Cutting a C₂₁H₁₇ anion with three hexagons into fragments: lower bounds in the Hubbard model

The neutral parent is C₂₁H₁₇, with the SMILES [CH](c1ccccc1)c1cccc(C=Cc2ccccc2)c1. Its 21 carbons, numbered in that order, have one π orbital each, and the 23 bonds are 1–2–…–7, 8–9–…–20, 1–8, 2–7, 8–21, 12–21 and 15–20. The Hamiltonian is H = −t Σ hᵢⱼ + U Σ nᵢ↑nᵢ↓, where hᵢⱼ = Σσ (c†ᵢσ cⱼσ + h.c.) hops along a bond. Here t = 1 and U = 4, so energies are in units of t.

We bound E₀, the lowest energy of this finite lattice model with 22 π electrons, using interacting pieces of at most six atoms.

Bounds are rounded outwards (lower ones down, upper ones up, after a tiny safety margin that can shift even round values). Gaps and percentages come from the printed numbers.

From above, the best determinant found, which breaks spin symmetry with |n↑ − n↓| up to 0.78, gives −7.543 and a matrix-product state of bond dimension 300 gives E₀ ≤ −10.452, with a hopping energy of −23.0. For a lower bound, put xᵢ = nᵢ − 1 and qᵢ = xᵢ²/2. Since Σxᵢ = 1, the on-site terms equal 4Σqᵢ + 2, and any multiple μ(Σxᵢ − 1) can be subtracted. If H is cut into pieces, E₀ is at least the sum of their lowest eigenvalues, each taken over all electron numbers N and spins S (Anderson's bound).

Start with the stars (an atom and its neighbours). Each term is shared equally among those of the 21 pieces that contain it. Here μ = 1.2, which leaves a constant of 3.2. Like pieces share a row.

piece | how many | N, S | energy ≥
−0.5(h₁₂ + h₂₃ + h₂₇) + (4/3)(q₁ + q₃ + q₇) + q₂ − 0.4(x₁ + x₃ + x₇) − 0.3x₂ | 4 | 4, 1 | −1.089
−0.5(h₁₂ + h₁₈) + (4/3)q₁ + q₂ + q₈ − 0.4x₁ − 0.3(x₂ + x₈) | 2 | 4, 0 | −0.890
−0.5(h₂₃ + h₃₄) + q₂ + (4/3)(q₃ + q₄) − 0.3x₂ − 0.4(x₃ + x₄) | 8 | 4, 0 | −0.853
−0.5(h₃₄ + h₄₅) + (4/3)(q₃ + q₄ + q₅) − 0.4(x₃ + x₄ + x₅) | 7 | 4, 0 | −0.817

So E₀ ≥ 3.2 − 4×1.089 − 2×0.890 − 8×0.853 − 7×0.817 = −15.479. The pieces' ground states disagree: ⟨h₁₂⟩ is 1.05 in {1, 2, 3, 7} but 1.31 in {1, 2, 8} (the symmetry-averaged trial state has 0.99), and ⟨q₃⟩ is 0.078 in {1, 2, 3, 7} but 0.225 in {3, 4, 5} (the trial state has 0.125). Moving a little of a term to the piece where it contributes the higher energy raises the sum.

The next table tunes the shares, then adds a free-electron piece that spans the whole graph (its minimum is −Σ|one-electron levels|), and then lets overlapping pieces trade terms Sᵢ·Sⱼ, xᵢxⱼ and longer hops that cancel in the sum. Each entry has its own tuned μ. A linking piece is a bond that those rings miss, with its neighbours if that makes at most six.

pieces | how many | atoms in each | equal | tuned | free piece | trades | gap/hopping energy | seconds
bonds | 23 | 2 | −25.34 | −25.34 | −19.62 | −19.62 | 40% | 4.5
stars | 21 | 3–4 | −15.14 | −13.50 | −13.50 | −13.34 | 13% | 9.0
connected triples | 29 | 3 | −16.30 | −15.15 | −14.90 | −14.66 | 18% | 9.6
hexagons with linking pieces | 8 | 4–6 | −13.05 | −11.72 | −11.72 | −11.47 | 4.4% | 25
connected sets of four | 39 | 4 | −15.74 | −12.90 | −12.90 | −12.44 | 8.6% | 29
bonds with all their neighbours | 23 | 4–5 | −14.65 | −12.52 | −12.52 | −12.11 | 7.2% | 28

For the hexagons with linking pieces, the three steps remove 51%, 0% and 10% of the equal shares' gap.

Here is a whole certificate on the hexagons with linking pieces, with the shares from the column “tuned” rounded. Here μ = 1, which leaves a constant of 3. A piece's slack is its mean in the trial state less its bound.

piece | copies | N, S | energy ≥ | slack
−0.75h₁₂ − 0.2h₁₈ − 0.45(h₂₃ + h₂₇) + 1.9q₁ + 2.8q₂ + 0.35(q₃ + q₇) + 0.15q₈ − 0.45x₁ − 0.3x₂ − 0.1(x₃ + x₇ + x₈) | 1 | 6, 0 | −1.236 | 0.194
−0.25h₁₂ − 0.8h₁₈ − 0.5h₈₉ − 0.65h₈,₂₁ + 2.1q₁ + 0.2q₂ + 3.1q₈ + 0.5q₉ + q₂₁ − 0.55x₁ − 0.15(x₂ + x₉) − 0.45x₈ − 0.25x₂₁ | 1 | 6, 1 | −1.460 | 0.227
−0.55(h₂₃ + h₂₇) − (h₃₄ + h₄₅ + h₅₆ + h₆₇) + q₂ + 3.65(q₃ + q₇) + 4(q₄ + q₅ + q₆) − 0.55x₂ − 0.9(x₃ + x₇) − (x₄ + x₅ + x₆) | 1 | 6, 0 | −3.168 | 0.075
−0.5(h₈₉ + h₁₁,₁₂) − 0.35(h₈,₂₁ + h₁₂,₂₁) − (h₉,₁₀ + h₁₀,₁₁) + 0.75q₈ + 3.5q₉ + 4q₁₀ + 3.35q₁₁ + 0.8q₁₂ + 1.9q₂₁ − 0.45x₈ − 0.85(x₉ + x₁₁) − x₁₀ − 0.4x₁₂ − 0.5x₂₁ | 1 | 6, 0 | −2.373 | 0.148
−0.5h₁₁,₁₂ − h₁₂,₁₃ − 0.65h₁₂,₂₁ − 0.45h₁₃,₁₄ + 0.65q₁₁ + 3.2(q₁₂ + q₁₃) + 0.5q₁₄ + 1.1q₂₁ − 0.15x₁₁ − 0.6x₁₂ − 0.65x₁₃ − 0.3x₁₄ − 0.25x₂₁ | 1 | 6, 0 | −1.703 | 0.264
−0.05h₁₃,₁₄ + 0.15(q₁₃ + q₁₄) − 0.05(x₁₃ + x₁₄) | 1 | 2, 0 | −0.051 | 0.017
−0.5h₁₃,₁₄ − h₁₄,₁₅ − 0.45(h₁₅,₁₆ + h₁₅,₂₀) + 0.65q₁₃ + 3.35q₁₄ + 2.9q₁₅ + 0.55(q₁₆ + q₂₀) − 0.3x₁₃ − 0.65x₁₄ − 0.45x₁₅ − 0.15(x₁₆ + x₂₀) | 1 | 6, 0 | −1.602 | 0.302
−0.55(h₁₅,₁₆ + h₁₅,₂₀) − (h₁₆,₁₇ + h₁₇,₁₈ + h₁₈,₁₉ + h₁₉,₂₀) + 1.1q₁₅ + 3.45(q₁₆ + q₂₀) + 4(q₁₇ + q₁₈ + q₁₉) − 0.55x₁₅ − 0.85(x₁₆ + x₂₀) − (x₁₇ + x₁₈ + x₁₉) | 1 | 6, 0 | −3.199 | 0.112

So E₀ ≥ 3 − 1.236 − 1.460 − 3.168 − 2.373 − 1.703 − 0.051 − 1.602 − 3.199 = −11.792. The slacks add up to 1.339, which is this certificate's gap up to rounding, and 23% of that lies in the piece on {13, 14, 15, 16, 20}. The best entry in the table of all the cuts gives −11.47 ≤ E₀ ≤ −10.452.